Choosing N-representability conditions beyond P, Q and G: 8 electrons in 6 orbitals of the molecule C1OC12OS2

The molecule C₂H₂O₂S (SMILES C1OC12OS2, with its heavy atoms numbered from the left). Bond lengths in Å: C3–O4 1.34; O4–S 1.73. We keep 8 electrons in 6 localized RHF/6-31G orbitals, and freeze the other 38. Filled in the mean field: 1 = σ(C3–O4), 2 = σ(O4–S), 3 = p(O4), 4 = p(S). Empty: 5 = σ*(O4–S), 6 = σ*(C3–O4).

H = Σ h_pq E_pq + ½ Σ (pq|rs)(E_pq E_rs − δ_qr E_ps), where E_pq = a_p†a_q + b_p†b_q, and a and b annihilate up and down electrons. Our bounds are for this finite model, defined by these rounded integrals, with h_pq = h_qp, (pq|rs) = (qp|rs) = (rs|pq) and all others zero. Repulsion integrals under 3 were replaced by their mean field. All energies are in millihartree.
h11 = −4753, h22 = −4247, h33 = −4243, h44 = −2688, h55 = −3230, h66 = −3297, h12 = −304, h13 = −1, h14 = −3, h15 = −109, h16 = 590, h23 = 3, h24 = −1, h25 = −601, h26 = 14, h34 = −62, h56 = 42
(11|11) = 823, (11|22) = 537, (11|33) = 639, (11|44) = 277, (11|55) = 439, (11|66) = 713, (22|22) = 624, (22|33) = 579, (22|44) = 352, (22|55) = 514, (22|66) = 485, (33|33) = 771, (33|44) = 269, (33|55) = 462, (33|66) = 570, (44|44) = 481, (44|55) = 389, (44|66) = 267, (55|55) = 485, (55|66) = 405, (66|66) = 681
(12|12) = 37, (13|13) = 54, (15|15) = 20, (16|16) = 184, (23|23) = 33, (24|24) = 12, (25|25) = 150, (26|26) = 18, (35|35) = 17, (36|36) = 26, (45|45) = 23, (56|56) = 13
(11|12) = 12, (11|15) = 31, (11|16) = −76, (11|25) = 153, (11|26) = −7, (22|12) = 34, (22|15) = 19, (22|16) = −114, (22|25) = 105, (22|26) = −8, (22|56) = −4, (33|12) = 6, (33|15) = 14, (33|16) = −167, (33|25) = 187, (33|26) = 6, (33|34) = −8, (33|56) = −3, (44|12) = 24, (44|15) = 6, (44|25) = −76, (44|26) = −5, (44|56) = 4, (55|12) = 27, (55|15) = 13, (55|16) = −79, (55|25) = 30, (55|26) = −6, (66|12) = 6, (66|15) = 24, (66|16) = −25, (66|25) = 130, (66|26) = −5, (66|56) = 3
(12|15) = 24, (12|25) = −7, (12|26) = −19, (12|34) = 3, (12|56) = −16, (13|23) = 12, (13|24) = 5, (13|35) = 7, (13|36) = −29, (13|45) = −4, (13|46) = 3, (15|25) = 6, (15|26) = −15, (15|56) = −12, (16|25) = −77, (16|26) = −9, (16|34) = 7, (16|56) = 9, (23|24) = 6, (23|35) = 21, (23|36) = −5, (23|45) = −6, (24|45) = −15, (25|26) = 3, (25|34) = −4, (25|56) = −6, (26|56) = 13, (35|36) = −5

How cheaply can we bound the energy E of the lowest singlet to within 0.15? The variational 2-RDM (two-electron reduced density matrix) lower bound, or bootstrap, is a semidefinite program. Its unknowns are the one- and two-body moments (expectation values), and it minimizes ⟨H⟩ under conditions that the true state meets. The moments that it finds, the minimizer, need not be those of any state. They can be taken real, and averaged over spin rotations. We start with the sum rules ⟨N⟩ = 8, ⟨E_pq N⟩ = 8⟨E_pq⟩ and ⟨S²⟩ = 0, and with ⟨O†O⟩ ≥ 0 for every O that removes two electrons (the P condition), adds two (Q) or moves one (G). At each step we try further conditions, going on to larger ones, up to a limit, if none gains much. We shortlist them by their results, and from that list keep the cheapest that meets the target, or else the cheapest that gains at least two thirds as much as the best.

For orbital 1, say, α1 = a1†a1, β1 = b1†b1, α1′ = 1 − α1, n1 = E11, m1 = 2 − n1, S1 is its spin, and z1, s1 and d1 project on zero, single and double occupation. A configuration lists the number of electrons in each orbital. The upper bound comes from a trial state, here the lowest singlet eigenvector, at −18865.223. Its main configurations, with their weights rounded down, are 222200 97.3%, 202220 1.3%, 022202 0.57%, 112211 0.34%, 222020 0.12%, 212210 0.05%. Numbers are computed in floating point unless they are called proved. Proved bounds are rounded outwards. Unproved energies and gains can be off by 1 in their last digit, as we round them so that they add up. Working uses the printed numbers, an expectation value given without working uses the unrounded moments, and a 0 may be a small number rounded.

Step 1. P, Q and G give −18866.551, which leaves a gap of 1.328. We show a few of the moments, rounded, in units of 10⁻⁵. We mostly pick ones that differ a lot from the trial state's, or that a test below depends on.
moment | meaning | trial state | minimizer
d6 | σ*(C3–O4) doubly occupied | 642 | 698
m1m2 | holes in σ(C3–O4) times holes in σ(O4–S) | 449 | 711
m1n5 | holes in σ(C3–O4) times electrons in σ*(O4–S) | 497 | 1246
n5n6 | electrons in σ*(O4–S) times electrons in σ*(C3–O4) | 421 | 1350
S4·S6 | spin correlation of p(S) and σ*(C3–O4) | 0 | 40
E61² | a pair from σ(C3–O4) to σ*(C3–O4) | −15178 | −15838
E62E15 | electrons from σ(O4–S) to σ*(C3–O4) and from σ*(O4–S) to σ(C3–O4) | 17 | 234
Against the trial state, the minimizer changes the terms of H that move no electrons by +1.89. Among the others, it saves most on moving a pair from σ(C3–O4) to σ*(C3–O4) (−1.22), then a pair from σ(O4–S) to σ*(O4–S) (−0.79), then two electrons from σ(C3–O4) and σ(O4–S) to σ*(O4–S) and σ*(C3–O4) (−0.53).
With K = n5 + n6 electrons excited, ⟨K(K − 1)⟩/⟨K⟩ would be 1 for double excitations alone. It is 1.01 in the trial state and 1.35 in the minimizer, whose excitations come in larger bunches.

Erdahl's T1 condition is ⟨O†O + OO†⟩ ≥ 0 for any sum O of products of three annihilators. The three-body terms cancel. T2 is like T1, but for products of a creator followed by two annihilators. The negative eigenvalues of the whole T1 matrix, over spin orbitals, add up to −1591 in those units, with most weight on products of the orbitals 126 (15%), 255 (10%), 166 (10%) and 156 (9%). Those of T2 add up to −13221, led by 5†16 (5%), 1†46 (5%), 2†16 (5%) and 6†16 (4%).

To find the numbered tests, we scan thousands of simple inequalities at the minimizer, and pick a few that it breaks, favouring short ones with a large estimated gain. For contrast, we sometimes add one that it meets.

(1) This tests the amplitude for moving two electrons from σ(O4–S) and σ*(O4–S) to σ(C3–O4) and σ*(C3–O4) with the T2 operators u = b2†a1a6, v = b6†a5a6 and w = b2†a2a5, writing (u,v) for ⟨u†v + vu†⟩.
(u,u) = ⟨α1β2′α6 + α1′β2α6′⟩ = ⟨α1′ − α1′β2′ − α1′α6 + β2′α6⟩ = 832 − 222 − 812 + 237 = 35
(v,v) = ⟨α5α6β6′ + α5′α6′β6⟩ = ⟨β6 + α5α6 − α5β6 − α6β6⟩ = 863 + 280 − 395 − 698 = 50
(w,w) = ⟨α2β2′α5 + α2′β2α5′⟩ = ⟨α2′ − α2′β2′ − α2′α5 + β2′α5⟩ = 1677 − 1485 − 1659 + 1497 = 30
(u,v) = ⟨−a1†b6†b2a5⟩ = −132
(u,w) = ⟨a1†a6†a5a2⟩ = 15
(v,w) = ⟨a2†b6†b2a6⟩ = −66
For O = 2u + 2v + w, (O,O) = 4(35) + 4(50) + 30 + 8(−132) + 4(15) + 4(−66) = −890, which is impossible. The trial state gives 135.

(2) The spin of σ*(C3–O4) can couple to p(S) only while that holds one electron, and S4·S6 is −¾ in a singlet and ¼ in a triplet. So S4·S6 ≤ ¼ s4.
⟨¼ s4 − S4·S6⟩ = ¼(38) − 40 = −30.5, which is impossible. The trial state gives 5.

(3) W = 2 S1·S6 + S5·S6 vanishes unless σ*(C3–O4) has an unpaired electron. If only orbital 1 has one too, W ≥ −3/2, and if only 5 has, W ≥ −¾. If both have, W is ¾ in the quartet and −¾ ± ½√3 in the doublets. So, rounding down, W ≥ −(13/8) s6.
⟨(13/8) s6 + 2 S1·S6 + S5·S6⟩ = (13/8)(330) + 2(−213) + (−172) ≈ −62, which is impossible. The trial state gives 21.2. Mixing in 62/83.2 ≈ 75% of the trial state would repair it, so alone it can close at most that much of the gap.

T2′ extends T2 by letting each of its two squares add its own single annihilators, on any of the same orbitals, to O. Braces limit O to some orbitals. Three sets in braces give the orbitals for each of O's three factors. We can ask that a few orbitals have a positive reduced density matrix, with only the electron numbers and spins that the other orbitals can complete. Its higher moments are new unknowns, shared with any other condition on those orbitals.
A condition's cost is its number of Lagrange multipliers: one for an equation or inequality, and r(r + 1)/2 for each spin block with r rows, which makes 2034 for P, Q and G. Its least eigenvalue is that of its matrix at the current minimizer, in the moments' units, with a row for each distinct product of operators. Its gain is the rise in the bound when we add it and solve again. A density matrix has a row for each allowed state. Higher moments are chosen to make the least eigenvalue as large as possible, even where kept conditions share them.
To search for good orbitals for a type of condition, we estimate the gains of many choices, solve with up to three of the most promising, and list the best. Other candidates may just take the orbitals of a numbered test. In all we solve with 17 conditions, and list 10.
condition | cost | least eigenvalue | gain
(3) alone | 1 | – | 0.015
(2) alone | 1 | – | 0.012
(1) with any coefficients | 6 | −99 | 0.185
density matrix of {4,6} | 15 | −15 | 0.012
T1 on {6}{1,5,6}{2,5,6} | 61 | −67 | 0.083
T2′ on {4,6} | 81 | −44 | 0.010
density matrix of {1,5,6} | 91 | −20 | 0.348
T2′ on {5,6}†{6}{1,2} | 146 | −115 | 0.226
T2 on {2,6}†{1,5}{2,6} | 172 | −107 | 0.228
density matrices of {1,2,6} and {1,5,6} | 182 | −20 | 0.531
We keep the density matrices of {1,2,6} and {1,5,6}, and the gap falls to 0.797.

Step 2.
moment | meaning | trial state | minimizer
z3 | p(O4) empty | 55 | 77
m2n6 | holes in σ(O4–S) times electrons in σ*(C3–O4) | 494 | 744
n5n6 | electrons in σ*(O4–S) times electrons in σ*(C3–O4) | 421 | 768
E61E52 | electrons from σ(C3–O4) to σ*(C3–O4) and from σ(O4–S) to σ*(O4–S) | 10925 | 11294
E62E15 | electrons from σ(O4–S) to σ*(C3–O4) and from σ*(O4–S) to σ(C3–O4) | 17 | 209

The negative eigenvalues of T1 add up to −912, led by 256 (19%), 156 (18%), 126 (11%) and 255 (11%). Those of T2 add up to −6918, led by 1†25 (7%), 5†16 (6%), 2†16 (6%) and 2†25 (5%).

(4) X = β3′ + α5 − α3′ − α4′ takes integer values, so X(X − 1) ≥ 0.
⟨½X(X − 1)⟩ = ⟨α3′ + α4′ − α3′β3′ + α3′α4′ − β3′α4′ − α3′α5 + β3′α5 − α4′α5⟩ = 90 + 152 − 77 + 1 − 13 − 74 + 65 − 151 = −7, which is impossible. The trial state gives 0.4.

(5) Let T = S3 + S4 + S5, the spin of p(O4), p(S) and σ*(O4–S), and X = s5 − s3 − s4. If just 5 is singly occupied, X = 1 and a spin is left over, so T² ≥ ¾. Otherwise X ≤ 0. So T² ≥ ¾X.
⟨T² − ¾X⟩ = ⟨(3/2) s3 + (3/2) s4 + 2 S3·S4 + 2 S3·S5 + 2 S4·S5⟩ = (3/2)(24) + (3/2)(27) + 2(−18) + 2(−13) + 2(0) = 14.5, so it holds. The trial state gives 30.

(6) This tests the amplitude for moving two electrons from σ(O4–S) and σ*(O4–S) to σ(C3–O4) and σ*(C3–O4) with the T2 operators u = b1†a2a5, v = b1†a1a6 and w = b2†a2a6.
(u,u) = ⟨β1′α2α5 + β1α2′α5′⟩ = ⟨α2′ − β1′α2′ + β1′α5 − α2′α5⟩ = 1652 − 203 + 198 − 1630 = 17
(v,v) = ⟨α1β1′α6 + α1′β1α6′⟩ = ⟨α1′ − α1′β1′ − α1′α6 + β1′α6⟩ = 830 − 629 − 796 + 648 = 53
(w,w) = ⟨α2β2′α6 + α2′β2α6′⟩ = ⟨α2′ − α2′β2′ − α2′α6 + β2′α6⟩ = 1652 − 1443 − 170 + 202 = 241
(u,v) = ⟨a1†a6†a5a2⟩ = 10
(u,w) = ⟨−a6†b1†b2a5⟩ = −125
(v,w) = ⟨−a1†b2†b1a2⟩ = −79
For O = 2u + v + w, (O,O) = 4(17) + 53 + 241 + 4(10) + 4(−125) + 2(−79) = −256, which is impossible. The trial state gives 55. So alone it can close at most 256/311 ≈ 82% of the gap.

We solve with 16 conditions, and list 10.
condition | cost | least eigenvalue | gain
(6) alone | 1 | – | 0.070
(4) alone | 1 | – | 0.012
(6) with any coefficients | 6 | −46 | 0.071
T1 on {6}{1,5,6}{2,5,6} | 61 | −54 | 0.062
T2′ on {2,3} | 81 | −1.3 | 0.000
density matrix of {3,4,5} | 91 | −0.99 | 0.019
density matrix of {1,5,6} | 91 | 0.08 | 0.000
density matrices of {1,2,5} and {2,3,4} | 182 | −2.8 | 0.246
T1 on {1,2,5,6} | 220 | −79 | 0.122
T2′ on {1,2,5,6}†{5}{5,6} | 220 | −19 | 0.083
The last addition has cut the gain of the density matrix of {1,5,6} from 0.348 to 0.000. We keep the density matrices of {1,2,5} and {2,3,4}, and the gap falls to 0.551.

Step 3.
moment | meaning | trial state | minimizer
n5 | electrons in σ*(O4–S) | 3602 | 3768
n5n6 | electrons in σ*(O4–S) times electrons in σ*(C3–O4) | 421 | 655
S1·S3 | spin correlation of σ(C3–O4) and p(O4) | 0 | 11
E51E62 | electrons from σ(C3–O4) to σ*(O4–S) and from σ(O4–S) to σ*(C3–O4) | −1881 | −1554
E62E15 | electrons from σ(O4–S) to σ*(C3–O4) and from σ*(O4–S) to σ(C3–O4) | 17 | 133

The negative eigenvalues of T1 add up to −549, led by 256 (18%), 156 (18%), 166 (13%) and 255 (9%). Those of T2 add up to −4503, led by 5†16 (6%), 2†16 (5%), 1†25 (5%) and 6†56 (4%).

(7) The spin of σ(C3–O4) can couple to p(O4) only while that holds one electron. So S1·S3 ≤ ¼ s3.
⟨¼ s3 − S1·S3⟩ = ¼(23) − 11 = −5.25, which is impossible. The trial state gives 5.1. So alone it can close at most 5.25/10.35 ≈ 51% of the gap.

(8) This tests the amplitude for moving two electrons from σ(C3–O4) and σ*(O4–S) to σ(O4–S) and σ*(C3–O4) with the T2 operators u = b1†a1a5, v = b2†a1a6, w = b2†a2a5 and x = b1†a2a6.
(u,u) = ⟨α1β1′α5 + α1′β1α5′⟩ = ⟨α1′ − α1′β1′ − α1′α5 + β1′α5⟩ = 237
(v,v) = ⟨α1β2′α6 + α1′β2α6′⟩ = ⟨α1′ − α1′β2′ − α1′α6 + β2′α6⟩ = 22
(w,w) = ⟨α2β2′α5 + α2′β2α5′⟩ = ⟨α2′ − α2′β2′ − α2′α5 + β2′α5⟩ = 68
(x,x) = ⟨β1′α2α6 + β1α2′α6′⟩ = ⟨α2′ − β1′α2′ + β1′α6 − α2′α6⟩ = 1997
(u,v) = ⟨−a6†b1†b2a5⟩ = −88
(u,w) = ⟨−a1†b2†b1a2⟩ = −104
(u,x) = ⟨a2†a6†a5a1⟩ = 693
(v,w) = ⟨a1†a6†a5a2⟩ = 11
(v,x) = ⟨−a2†b2†b1a1⟩ = −177
(w,x) = ⟨−a6†b2†b1a5⟩ = −274
For O = 4u + 3v + 2w − x, (O,O) = 16(237) + 9(22) + 4(68) + 1997 + 24(−88) + 16(−104) − 8(693) + 12(11) − 6(−177) − 4(−274) = −771, which is impossible. The trial state gives 236. So alone it can close at most 771/1007 ≈ 77% of the gap.

Doublet or quartet limits O to that spin.
We solve with 18 conditions, and list 10.
condition | cost | least eigenvalue | gain
(7) alone | 1 | – | 0.005
(8) alone | 1 | – | 0.023
density matrix of {1,3} | 15 | −2.8 | 0.005
(7) for every choice of orbitals | 30 | – | 0.005
T2′ on {1,6}†{6}{2,5} | 146 | −54 | 0.021
T2 on {1,2}†{1,2}{5,6} | 172 | −32 | 0.047
density matrices of {1,3,4} and {3,4,5} | 182 | −1.7 | 0.038
T1 on {1,2,5,6} | 220 | −48 | 0.054
quartet T2 on {1,2,5,6} | 300 | −71 | 0.281
density matrix of {1,2,5,6} | 507 | −6.9 | 0.422
We keep the density matrix of {1,2,5,6}, and the gap falls to 0.129.

These three additions cost 871, and meet the target. Leaving out each addition in turn would lose 0.000, 0.005 and 0.422. So the density matrices of {1,2,6} and {1,5,6}, the costliest that the target can spare, could now be dropped, which would save 182 and leave a gap of 0.129. For comparison, P, Q and G would leave 0.862 with all of T1 at a cost of 2695, or 0.011 with all of T2′ at a cost of 30201.

For the conditions that we kept, the Lagrange multipliers write H as a constant plus terms with nonnegative expectation values (a sum-of-squares certificate, too long to print). Rounding them and the trial state, checking in exact arithmetic and rounding the result outwards proves −18865.353 ≤ E ≤ −18865.223.
Evaluating the certificate in the trial state shows where the remaining gap is, rounded so as to add up: 0.009 in P, 0.033 in Q, 0.062 in G, 0.003 in the density matrices of {1,2,6} and {1,5,6}, 0.010 in the density matrices of {1,2,5} and {2,3,4} and 0.012 in the density matrix of {1,2,5,6}.